Temple's bound for H₉⁸⁺ as a heptagonal bipyramid

Nuclei 1–7 (charge 1) are at height z = 0, 1.38 from the z axis, at azimuths 0°, 360/7°, …, 2160/7°; nucleus 8 (charge 1) is at (0,0,1.44); nucleus 9 (charge 1) is at (0,0,−1.44). They are held fixed. An electron in ℝ³, at distances r₁, …, r₉ from them, has H = −½Δ − 1/r₁ − … − 1/r₉ in atomic units. We enclose its ground energy E from a trial function's mean ⟨H⟩ and variance σ².

Bounds are rounded outwards (lower ones down, upper ones up), and gaps come from the printed numbers. Each basis's ⟨H⟩ and Eckart's numerator are rounded up, and ρ and Eckart's denominator down.

The point group D₇h makes the sites within {1–7} and {8,9} equivalent. The distances, which the sums use unrounded, are
site | to 1–7 | to 8,9 | others' charge/distance, summed | ⟨H⟩ in its 1s orbital
1 | 1.20 (×2), 2.16 (×2), 2.69 (×2) | 1.99 (×2) | 4.34 | −4.40
8 | 1.99 (×7) | 2.88 | 3.86 | −4.16

The ground state has no node, so the group leaves it unchanged, and all trial functions below are invariant too. If ρ is at most the next level of that symmetry, then ⟨(H−E)(H−ρ)⟩ ≥ 0, so E ≥ ⟨H⟩ − σ²/(ρ − ⟨H⟩) once ⟨H⟩ < ρ. Birman–Schwinger with N Sturmian shells on each of the 9 sites and a bounded tail certifies these floors under the first three such levels:
N | lowest | second | third | time
2 | −7.18 | −6.72 | −5.52 | 30 ms
4 | −5.57 | −3.91 | −3.38 | 30 ms
6 | −5.52 | −3.66 | −3.27 | 40 ms
8 | −5.51 | −3.64 | −3.26 | 60 ms
12 | −5.50 | −3.62 | −3.26 | 0.2 s
20 | −5.497 | −3.614 | −3.251 | 3.4 s
So take ρ = −3.62.

As a first trial function u, add up
10e^(−0.8rᵢ²) + 6e^(−5rᵢ²) for i = 1–7;
9e^(−0.8rᵢ²) + 2e^(−5rᵢ²) for i = 8,9.
With T = −½Δ and V = T − H, normalized u has ⟨T⟩ = 0.66, ⟨V⟩ = 5.95, ‖Tu‖² = 1.476, 2⟨Tu,Vu⟩ = 10.162 and ⟨V²⟩ = 37.648. So ⟨H⟩ is in [−5.30, −5.29] and σ² = ‖Hu‖² − ⟨H⟩² ≈ 1.476 − 10.162 + 37.648 − 28.003, from unrounded integrals, is at most 0.959, which gives E ≥ −5.30 − 0.959/1.67 ≥ −5.88.

Now give each site Gaussians with exponents 0.04×2.5ʲ, j = 0–31 for s, 1–10 for p, 1–6 for d and 2–4 for f, and keep their combinations of that symmetry; the interval integrals take 35 s. Temple uses the Ritz vector, and Lehmann's bound is Temple's maximized over the basis, which grows in j or in angular momentum, whichever gives the smaller σ². The split is the percentage of σ² within 0.1 of a site, from 0.1 to 1, and beyond 1 (uncertified).
basis | size | ⟨H⟩ | σ² ≤ | split | Temple | Lehmann | its gap/(−E)
s, j≤3 | 8 | −5.272 | 1.34 | 27/53/20 | −6.09 | −5.99 | 13%
sp, j≤3 | 14 | −5.439 | 0.775 | 41/51/8 | −5.87 | −5.81 | 6.8%
sp, j≤6 | 26 | −5.485 | 0.391 | 77/16/7 | −5.70 | −5.66 | 3.2%
sp, j≤10 | 42 | −5.4870 | 0.121 | 55/21/24 | −5.552 | −5.541 | 0.98%
spd, j≤10 | 60 | −5.4956 | 0.0637 | 98/1/1 | −5.530 | −5.524 | 0.52%
spd, j≤15 | 70 | −5.49564 | 0.00772 | 85/9/6 | −5.4998 | −5.4993 | 0.067%
spd, j≤20 | 80 | −5.495649 | 0.00211 | 45/35/20 | −5.49678 | −5.49639 | 0.013%
spdf, j≤20 | 89 | −5.495707 | 0.000764 | 89/9/2 | −5.49612 | −5.49609 | 0.0070%
spdf, j≤25 | 99 | −5.4957077 | 0.000168 | 51/42/7 | −5.495798 | −5.495777 | 0.0013%
spdf, j≤31 | 111 | −5.4957077 | 0.000109 | 24/65/11 | −5.495766 | −5.495745 | 0.00068%
In the last row Temple's bound is 0.000109/1.88 ≈ 5.8×10⁻⁵ under ⟨H⟩, and beats the Sturmian floor −5.497.

Raising the top exponent from 381 to 37253 divides σ² by 8.3 and lifts Temple's bound by 0.030, while the unrounded ⟨H⟩ moves by 6×10⁻⁶. A missing cusp costs variance in proportion to (charge × ψ)² at the site. The best ψ has |ψ| = 0.30 at {1–7} and |ψ| = 0.18 at {8,9}, which, counting every site, predicts shares of 91% and 9%; within 0.1 of the sites, the row spd, j≤10 has 90% and 10%.

Leaving out some of the 111 functions moves the two unrounded bounds as follows:
left out | ⟨H⟩ rises by | Lehmann falls by
j>10 | 6.2×10⁻⁶ | 0.027
exponents up to 0.1 | 1.2×10⁻⁶ | 7.0×10⁻⁶
p | 0.0019 | 0.011
d | 0.0021 | 0.0042
f | 5.8×10⁻⁵ | 0.00030
those on {1–7} | 0.059 | 0.065
those on {8,9} | 0.0042 | 0.0028

The second level's floor from N = 2, −6.72, is under E itself and can't serve as ρ. With ρ = −3.91 from N = 4, Temple's last gap would be 6.9×10⁻⁵ in place of 5.8×10⁻⁵. Ignoring symmetry, ρ couldn't exceed the first excited level, about −4.675 (uncertified), which would widen the gap at least 2.2-fold. Lehmann's method with two levels under ρ = −3.26 gives E ≥ −5.495739. Its floor for the second level of this symmetry, with the second Ritz value, puts that level in [−3.61294, −3.61234], which is [1.88276, 1.88340] above E. By Eckart's inequality, at most (⟨H⟩ − E)/(ρ − E) ≤ 3.2×10⁻⁵/1.87 ≤ 1.8×10⁻⁵ of the last Ritz vector's squared norm lies outside the true state. Altogether −5.495739 ≤ E ≤ −5.4957077.